Exactly solvable pieces for the SU(3) Heisenberg model on the body-centred cubic lattice

SU(3) spins, each with three colours, sit on the infinite body-centred cubic lattice. Its 3D cell has one site (A), and A(1,0,0) is A shifted by (1,0,0) cells. Each cell's four bonds are equivalent, with J = 1: A–A(1,0,0), A–A(0,1,0), A–A(0,0,1), A–A(1,1,1).
H = Σ J Pᵢⱼ counts each bond once, and Pᵢⱼ swaps two sites' colours. Bound the ground-state energy per site, e.

Decimal bounds are rounded outwards (lower ones down, upper ones up). Gaps and percentages come from the printed numbers.

Let p be the mean of ⟨P⟩ over the bonds. There are 4 bonds per site, so e = 4p. An operator inequality on a small piece, averaged over its symmetry copies, constrains p in any state. Minimizing e under such constraints gives a lower bound. A piece's sites are numbered as listed. The sum C of all swaps within a set equals Σ (column − row) over the boxes of its Young diagram, which has at most three rows, and subsets' diagrams combine by the Littlewood–Richardson rule. Diagrams are given by row lengths, in the order of the C terms.

Single bonds allow −1 ≤ p ≤ 1, so e ≥ −4, with the optimum p = −1.

Stars.
(a) On the eight-arm star {A, A(1,0,0), A(−1,0,0), A(0,1,0), A(0,−1,0), A(0,0,1), A(0,0,−1), A(1,1,1), A(−1,−1,−1)}, P₁₂+P₁₃+P₁₄+P₁₅+P₁₆+P₁₇+P₁₈+P₁₉ = C(1…9) − C(2…9) has minimum −2, at [4,4,1] [4,4] (C = 6, 8), [5,3,1] [5,3] (C = 8, 10), [6,2,1] [6,2] (C = 12, 14) and others, and next −1. Its eight bonds give 8p ≥ −2, which the last optimum's −8 violates.
By (a), e = (1/2)(8p) ≥ −1, now at p = −1/4.

Complete multipartite pieces.
(b) On the square {A, A(1,1,0), A(1,0,0), A(0,1,0)} (opposite corners first), P₁₃+P₁₄+P₂₃+P₂₄ = C(1…4) − C(3,4) − C(1,2) has minimum −2, at [2,1,1] [2] [1,1] (C = −2, 1, −1) and [2,2] [2] [2] (C = 0, 1, 1), up to swapping like groups of sites, and next 0, for example at [2,1,1] [1,1] [1,1] (C = −2, −1, −1). Its four bonds give 4p ≥ −2, which the last optimum's −1 satisfies.
They gain nothing, as p = −1/4 still satisfies the one inequality kept for these pieces.

Trial states give upper bounds.
A group of n sites, antisymmetrized in n colours, has P = −1 inside. Between groups of n and m sites with s colours in common, ⟨P⟩ = s/(nm).
Colour {A, A(0,0,−1)} with 1,2 and {A(0,0,1)} with 3, and repeat by (1,1,−1), (1,0,1) and (0,1,1). Then p = (−1 + 8 × 0 + 3 × 1/2)/12 = 1/24, so e ≤ 1/6 < 0.1667.
Colour {A, A(−1,0,0), A(0,1,0)} with 1,2,3, and repeat by (1,1,−1), (1,0,1) and (0,1,1). Then p = (2 × (−1) + 10 × 1/3)/12 = 1/9, so e ≤ 4/9 < 0.4445.
Random colours have e = 4/3, and the first state gains 7/6 on that.

Each row keeps the pieces above it, except in the last column. Gaps run from the exact fractions above to the 1/6 of the first state, relative to that gain.
pieces added | inequalities kept for these pieces (the strongest for each left side) | e ≥ | gap | e ≥ from these and single bonds
single bonds | 2 | −4.0000 | 357% | −4.0000
stars | 1 | −1.0000 | 100% | −1.0000
complete multipartite pieces | 1 | −1.0000 | 100% | −2.0000
The last column also rests on:
  for complete multipartite pieces, e = (4p) ≥ −2

So −1.0000 ≤ e ≤ 0.1667.

With unweighted pieces alone, the bound depends on the number of colours as follows:
colours | inequalities that decide | e ≥
2 | 8p ≥ −1 (eight-arm star) | −1/2
3 | 8p ≥ −2 (eight-arm star) | −1
4 | 8p ≥ −3 (eight-arm star) | −3/2
5 | 8p ≥ −4 (eight-arm star) | −2
6 | 8p ≥ −5 (eight-arm star) | −5/2
8 | 8p ≥ −7 (eight-arm star) | −7/2